Three lower bounds compared for a linear-plus-quadratic potential on the half-line

(a) A particle on the half-line x > 0, with ψ(0) = 0, has H = −d²/dx² + V with V = 2x² + x/2 (ħ²/2m = 1). E₀ is its lowest energy. Bound E₀ by a solvable potential, by a factorization and by Temple's inequality.
(b) As in (a), with V = 2x² + 2x.

Bounds are rounded outwards (lower ones down, upper ones up), and energy variances are rounded up. Gaps, percentages and ratios of misses come from the rounded numbers as printed.

(a) Writing ψ = xf(x) makes f a radial function in 3 dimensions, with ∇²f = f″ + 2f′/x and weight x².

The harmonic potential V₀ = 49x²/25 has levels eₙ = (7/5)(4n + 3). Since
  V − V₀ = x²/25 + x/2 ≥ 0
min–max gives E₀ ≥ 21/5.

For real W(x), integrating ‖f′ + Wf‖² by parts gives H = A†A + U, with A = d/dx + W and U = V + div W − W², where div W = W′ + 2W/x (it is enough to treat f that vanish near x = 0). As A†A ≥ 0, E₀ ≥ inf U, and a number lies under U if the difference can be written with no negative term. With W = bx + a, U = (2 − b²)x² + (1/2 − 2ab)x + 3b − a² + 2a/x, and inf U is largest near a = 0.0852 and b = 1.41. For W = 141x/100 + 7/80,
  div W = 423/100 + 7/(40x) and W² = 19881x²/10000 + 987x/4000 + 49/6400
  U = 119x²/10000 + 1013x/4000 + 27023/6400 + 7/(40x)
  x(U − 93/20) = 119x³/10000 + 1013x²/4000 − 2737x/6400 + 7/40 = (x − 3/4)²(119x/10000 + 1603/10000) + (277/2500)(x − 7/8)² ≥ 0
so E₀ ≥ 93/20 = 4.65.

Let E₁ be the next level. The isotonic potential V₀ = 49x²/25 − 4/(25x²) has levels eₙ = (7/5)(4n + 13/5). Since
  x²(V − V₀ − 2/3) = x⁴/25 + x³/2 − 2x²/3 + 4/25 = x(x − 5/6)²(x/25 + 17/30) + (1/4)(x − 4/5)² + 7x/1080 ≥ 0
min–max gives E₁ ≥ 231/25 + 2/3 = 743/75 > 29/3. If E₁ ≥ ρ, then (H − E₀)(H − ρ) ≥ 0, so a state of mean energy η < ρ and variance σ² gives Temple's bounds η − σ²/(ρ − η) ≤ E₀ ≤ η.

For f = (1 + 5x/2)φ with φ = e^(−5x/2), (H − 5)f = (5x³ + 13x²/4 − 221x/8 + 55/4)φ. Averaging over the normalized φ², ⟨xⁿ⁺¹⟩/⟨xⁿ⟩ = (n + 3)/5, so ⟨x⟩ = 3/5, ⟨x²⟩ = 12/25, ⟨x³⟩ = 12/25, ⟨x⁴⟩ = 72/125, ⟨x⁵⟩ = 504/625 and ⟨x⁶⟩ = 4032/3125. Then
  ‖f‖² = ⟨25x²/4 + 5x + 1⟩ = 3 + 3 + 1 = 7
  (f, (H − 5)f) = ⟨25x⁴/2 + 105x³/8 − 1053x²/16 + 27x/4 + 55/4⟩ = 36/5 + 63/10 − 3159/100 + 81/20 + 55/4 = −29/100
  ‖(H − 5)f‖² = ⟨25x⁶ + 65x⁵/2 − 4251x⁴/16 − 673x³/16 + 54561x²/64 − 12155x/16 + 3025/16⟩ = 4032/125 + 3276/125 − 38259/250 − 2019/100 + 163683/400 − 7293/16 + 3025/16 = 55391/2000
so η = 5 + (−29/100)/7 = 3471/700 and σ² = (55391/2000)/7 − (29/700)² < 3.96. Thus E₀ ≥ 3471/700 − 3.96/(29/3 − 3471/700) > 4.11.

So 4.65 ≤ E₀ ≤ 4.96, a gap of 6.6% of the zero-point energy. Numerically (uncertified) E₀ ≈ 4.710. On the same scale the lower bounds 4.20, 4.65 and 4.11 miss it by 11%, 1.3% and 13%, and the upper by 5.3%. Here the factorization comes 0.51/0.06 = 8.5 times closer than the solvable potential.

(b) The isotonic potential V₀ = 49x²/25 − 4/(25x²) has levels eₙ = (7/5)(4n + 13/5). Since
  x²(V − V₀ − 8/5) = x⁴/25 + 2x³ − 8x²/5 + 4/25 = (x − 1/2)²(x²/25 + 51x/25 + 151/500) + (16/125)(x − 13/16)² ≥ 0
min–max gives E₀ ≥ 91/25 + 8/5 = 131/25.

With W = bx + a, U = (2 − b²)x² + (2 − 2ab)x + 3b − a² + 2a/x, and inf U is largest near a = 0.308 and b = 1.41. For W = 7x/5 + 3/10,
  div W = 21/5 + 3/(5x) and W² = 49x²/25 + 21x/25 + 9/100
  U = x²/25 + 29x/25 + 411/100 + 3/(5x)
  x(U − 144/25) = x³/25 + 29x²/25 − 33x/20 + 3/5 = (363/320)(x − 8/11)² + x³/25 + 41x²/1600 ≥ 0
so E₀ ≥ 144/25 = 5.76.

The isotonic potential V₀ = 49x²/25 − 4/(25x²) has levels eₙ = (7/5)(4n + 13/5). Since
  x²(V − V₀ − 3/2) = x⁴/25 + 2x³ − 3x²/2 + 4/25 = (x − 1/2)²(x²/25 + 51x/25 + 53/100) + x/50 + 11/400 ≥ 0
min–max gives E₁ ≥ 231/25 + 3/2 = 537/50 > 21/2.

For f = (1 + 5x/2)φ with φ = e^(−5x/2), (H − 6)f = (5x³ + 7x² − 229x/8 + 51/4)φ. Averaging over the normalized φ², ⟨xⁿ⁺¹⟩/⟨xⁿ⟩ = (n + 3)/5, so ⟨x⟩ = 3/5, ⟨x²⟩ = 12/25, ⟨x³⟩ = 12/25, ⟨x⁴⟩ = 72/125, ⟨x⁵⟩ = 504/625 and ⟨x⁶⟩ = 4032/3125. Then
  ‖f‖² = ⟨25x²/4 + 5x + 1⟩ = 3 + 3 + 1 = 7
  (f, (H − 6)f) = ⟨25x⁴/2 + 45x³/2 − 1033x²/16 + 13x/4 + 51/4⟩ = 36/5 + 54/5 − 3099/100 + 39/20 + 51/4 = 171/100
  ‖(H − 6)f‖² = ⟨25x⁶ + 70x⁵ − 949x⁴/4 − 1093x³/4 + 63865x²/64 − 11679x/16 + 2601/16⟩ = 4032/125 + 7056/125 − 17082/125 − 3279/25 + 38319/80 − 35037/80 + 2601/16 = 48951/2000
so η = 6 + (171/100)/7 = 4371/700 and σ² = (48951/2000)/7 − (171/700)² < 3.44. Thus E₀ ≥ 4371/700 − 3.44/(21/2 − 4371/700) > 5.43.

So 5.76 ≤ E₀ ≤ 6.25, a gap of 8.1% of the zero-point energy. Numerically (uncertified) E₀ ≈ 6.043. On the same scale the lower bounds 5.24, 5.76 and 5.43 miss it by 13%, 4.7% and 10%, and the upper by 3.4%. Here the factorization comes 0.613/0.283 ≈ 2.2 times closer than Temple's inequality.